Three-index conditions on a few orbitals: the oxyallyl radical anion (C₃H₄O⁻) with its H1–C1–C2–C3 dihedral at 90°, (5e, 5o)

The model geometry is planar C2v, with these bond lengths in Å: C1–C2, C2–C3 1.44; C2–O 1.26; C1–H1, C3–H4 1.09; C1–H2, C3–H3 1.09. Angles: C3–C2–C1 113°, H1–C1–C2 120°, H2–C1–C2 122°. Dihedral: C3–C2–C1–H1 180°. From there the two halves turn rigidly about C1–C2, until the dihedral H1–C1–C2–C3 is 90°. H is the Coulomb Hamiltonian of 5 electrons in the 5 natural orbitals of a doublet CASSCF/6-31G solution, with 13 inner orbitals kept full. This finite model is defined by its integrals in double precision, and its lower bounds say nothing about the continuum.

Orbitals (main atomic weights):
1: σ(C1–C2); C1 2p 37%, C2 2p 33%
2: mixed; C3 2p 67%, O 2p 17%
3: C1 2p
4: π*(C2–C3, C2–O); C2 2p 48%, C3 2p 30%
5: σ*(C1–C2); C2 2p 29%, C1 2p 24%, C1 2s 22%

The determinant Φ with occupations |22100⟩ and unpaired spins up lies at −190.5996 hartree. E is H's lowest doublet eigenvalue, in millihartree (mEh) from there, and −E will be called the correlation energy. On which orbitals must T1 and T2′ be imposed to mend the DQG lower bound?

Energy bounds are rounded outwards (lower ones down, upper ones up). The gaps and percentages that follow come from the printed numbers.

⟨H⟩ is linear in the one- and two-electron density matrices (the moments), so its minimum under conditions that every state obeys is a lower bound, here certified in interval arithmetic. The minimizing moments are called the optimum. With annihilators a, occupations n = a†a and their total N, ⟨B†B⟩ ≥ 0 for any linear combination B of monomials aa (D), a†a† (Q) or a†a (G). For aaa (T1) or a†aa (T2), the three-electron terms cancel in ⟨B†B + BB†⟩ ≥ 0. T2′ is ⟨B†B + CC†⟩ ≥ 0, where C is of type a†aa and B adds single annihilators to it. With S_z = S = 1/2, the sum rules are ⟨X(N↑ − 3)⟩ = ⟨X(N↓ − 2)⟩ = ⟨XS₊⟩ = 0 for X = 1 or a†a.

Full CI (75 doublet functions) gives a state Ψ with the leading weights |22100⟩ 0.958, |20120⟩ 0.033, |02102⟩ 0.0059, |12101⟩ 0.0019, |11111⟩ 0.00048, |00122⟩ 0.00020 and occupations 1.985, 1.933, 1.000, 0.067, 0.015. Ψ proves E ≤ −36.9099 and is numerically exact, so a lower bound's gap to that is its own slack. DQG gives E ≥ −38.145 in 0.4 s, a gap of 1.2351 mEh, or 3.3% of the correlation energy.

Restricted to k orbitals, T1 and T2′ are matrices with one row for each operator, or C(2k,3) + 2k C(2k,2) + 2k rows. The DQG optimum, with (uncertified) occupations 1.984, 1.930, 1.001, 0.069, 0.016, violates them by over 10⁻⁵ on 5 of the 10 pairs, 10 of the 10 triples and 5 of the 5 quadruples of orbitals. An eigenvalue is the least value of a condition's mean square over B with coefficients of norm 1. Each line below adds the conditions on one of the most violated sets to DQG, or on all sets of a size at once, as separate matrices.
orbitals | rows | lowest eigenvalue | E ≥ | DQG gap closed
{2,3} | 32 | −0.00068 | −38.129 | 1.3%
{3,4} | 32 | −0.00044 | −38.141 | 0.3%
{1,2,5} | 116 | −0.0015 | −37.768 | 31%
{2,4,5} | 116 | −0.00096 | −38.015 | 11%
{1,2,4} | 116 | −0.00096 | −37.742 | 33%
{1,2,4,5} | 288 | −0.0038 | −37.0234 | 91%
{1,2,3,5} | 288 | −0.0015 | −37.562 | 47%
{1,2,3,4} | 288 | −0.0013 | −37.616 | 43%
{2,3,4,5} | 288 | −0.0012 | −37.901 | 20%
all pairs | 320 | – | −38.057 | 7.1%
all triples | 1160 | – | −37.376 | 62%
all quadruples | 1440 | – | −36.9859 | 94%

Now grow the best of those quadruples, 1 [σ(C1–C2)], 2 [mixed], 4 [π*(C2–C3, C2–O)] and 5 [σ*(C1–C2)], by adding each time the orbital that exposes the lowest eigenvalue. The DQG optimum violates T1 on the set. Take B₁ = a₅↓a₅↑a₂↑ and B₂ = a₅↓a₄↑a₁↑ (braces are anticommutators).
rounded mean of | Ψ | DQG
{B₁†, B₁} = n₂↑n₅↑n₅↓ + (1−n₂↑)(1−n₅↑)(1−n₅↓) = 1 − n₂↑ − n₅↑ − n₅↓ + n₂↑n₅↑ + n₂↑n₅↓ + n₅↑n₅↓ | 0.0389 | 0.0377
{B₂†, B₂} = n₁↑n₄↑n₅↓ + (1−n₁↑)(1−n₄↑)(1−n₅↓) | 0.0006 | −0.0002
{B₁†, B₂} = [n₅↓ + (1−n₅↓)]a†₂↑a†₅↑a₄↑a₁↑ = a†₂↑a†₅↑a₄↑a₁↑ | −0.0032 | −0.0059
The last column's −0.0002 for B₂ is already impossible, and the cross term makes it worse. For B = B₁ + 4B₂, ⟨B†B + BB†⟩ = 0.0377 − 16×0.0002 − 8×0.0059 = −0.0127, against 0.0229 in Ψ.
The DQG optimum violates T2′ on the set. Take B₁ = a†₄↑a₅↓a₅↑ and B₂ = a†₂↑a₅↓a₁↑.
rounded mean of | Ψ | DQG
{B₁†, B₁} = (1−n₄↑)n₅↑n₅↓ + n₄↑(1−n₅↑)(1−n₅↓) = n₄↑ − n₄↑n₅↑ − n₄↑n₅↓ + n₅↑n₅↓ | 0.0390 | 0.0375
{B₂†, B₂} = n₁↑(1−n₂↑)n₅↓ + (1−n₁↑)n₂↑(1−n₅↓) | 0.0007 | −0.0002
{B₁†, B₂} = [n₅↓ + (1−n₅↓)]a†₂↑a†₅↑a₄↑a₁↑ = a†₂↑a†₅↑a₄↑a₁↑ | −0.0032 | −0.0059
The last column's −0.0002 for B₂ is already impossible, and the cross term makes it worse. For B = B₁ + 4B₂, ⟨B†B + BB†⟩ = 0.0375 − 16×0.0002 − 8×0.0059 = −0.0129, against 0.0246 in Ψ. With 288 rows on {1,2,4,5} (0.9 s), E ≥ −37.0234: 91% of the DQG gap is closed.

Orbital 3 [C1 2p] comes last. The previous optimum violates T1 on the enlarged set. Take B₁ = a₄↓a₃↓a₁↑, B₂ = a₅↓a₄↓a₃↑ and B₃ = a₃↓a₃↑a₂↓.
rounded mean of | Ψ | optimum
{B₁†, B₁} = n₁↑n₃↓n₄↓ + (1−n₁↑)(1−n₃↓)(1−n₄↓) = 1 − n₁↑ − n₃↓ − n₄↓ + n₁↑n₃↓ + n₁↑n₄↓ + n₃↓n₄↓ | 0.00643 | 0.00649
{B₂†, B₂} = n₃↑n₄↓n₅↓ + (1−n₃↑)(1−n₄↓)(1−n₅↓) | 0.00148 | 0.00142
{B₃†, B₃} = n₂↓n₃↑n₃↓ + (1−n₂↓)(1−n₃↑)(1−n₃↓) | 0.00011 | 0.00017
{B₁†, B₂} = −[n₄↓ + (1−n₄↓)]a†₁↑a†₃↓a₅↓a₃↑ = −a†₁↑a†₃↓a₅↓a₃↑ | 0.00284 | 0.00290
{B₁†, B₃} = −[n₃↓ + (1−n₃↓)]a†₁↑a†₄↓a₃↑a₂↓ = −a†₁↑a†₄↓a₃↑a₂↓ | −0.00003 | −0.00040
{B₂†, B₃} = −[n₃↑ + (1−n₃↑)]a†₄↓a†₅↓a₃↓a₂↓ = −a†₄↓a†₅↓a₃↓a₂↓ | −0.00002 | 0.00005
For B = B₁ − 2B₂ + 2B₃, the last column gives ⟨B†B + BB†⟩ = 0.00649 + 4×0.00142 + 4×0.00017 − 4×0.00290 − 4×0.00040 − 8×0.00005 = −0.00075, against 0.00147 in Ψ.
The previous optimum violates T2′ on the enlarged set. Take B₁ = a†₃↓a₃↑a₁↑, B₂ = a†₂↓a₄↑a₁↑ and B₃ = a†₁↓a₅↑a₁↑.
rounded mean of | Ψ | optimum
{B₁†, B₁} = n₁↑n₃↑(1−n₃↓) + (1−n₁↑)(1−n₃↑)n₃↓ = n₃↓ + n₁↑n₃↑ − n₁↑n₃↓ − n₃↑n₃↓ | 0.99168 | 0.99143
{B₂†, B₂} = n₁↑(1−n₂↓)n₄↑ + (1−n₁↑)n₂↓(1−n₄↑) | 0.03911 | 0.03952
{B₃†, B₃} = n₁↑(1−n₁↓)n₅↑ + (1−n₁↑)n₁↓(1−n₅↑) | 0.00145 | 0.00139
{B₁†, B₂} = −[n₁↑ + (1−n₁↑)]a†₂↓a†₃↑a₄↑a₃↓ = −a†₂↓a†₃↑a₄↑a₃↓ | 0.00308 | 0.00604
{B₁†, B₃} = −[n₁↑ + (1−n₁↑)]a†₁↓a†₃↑a₅↑a₃↓ = −a†₁↓a†₃↑a₅↑a₃↓ | 0.03581 | 0.03614
{B₂†, B₃} = −[n₁↑ + (1−n₁↑)]a†₁↓a†₄↑a₅↑a₂↓ = −a†₁↓a†₄↑a₅↑a₂↓ | 0.00241 | 0.00265
For B = B₁ + 2B₂ − 25B₃, the last column gives ⟨B†B + BB†⟩ = 0.99143 + 4×0.03952 + 625×0.00139 + 4×0.00604 − 50×0.03614 − 100×0.00265 = −0.02958, against 0.03519 in Ψ. With 580 rows on {1,2,3,4,5} (3.2 s), E ≥ −36.9110: 99.9% of the DQG gap is closed, and 0.0011 mEh (0.0030% of the correlation energy) is left.

Leaving one orbital out loses part of the full gain, from DQG to T1 and T2′ on all orbitals:
orbital | occupation in Ψ | E ≥ | share of the full gain lost
1 [σ(C1–C2)] | 1.985 | −37.901 | 80%
2 [mixed] | 1.933 | −37.527 | 50%
3 [C1 2p] | 1.000 | −37.0234 | 9.1%
4 [π*(C2–C3, C2–O)] | 0.067 | −37.562 | 53%
5 [σ*(C1–C2)] | 0.015 | −37.616 | 57%

So 4 of the 5 orbitals, with 50% of the rows, bring 91% of what all 5 gain.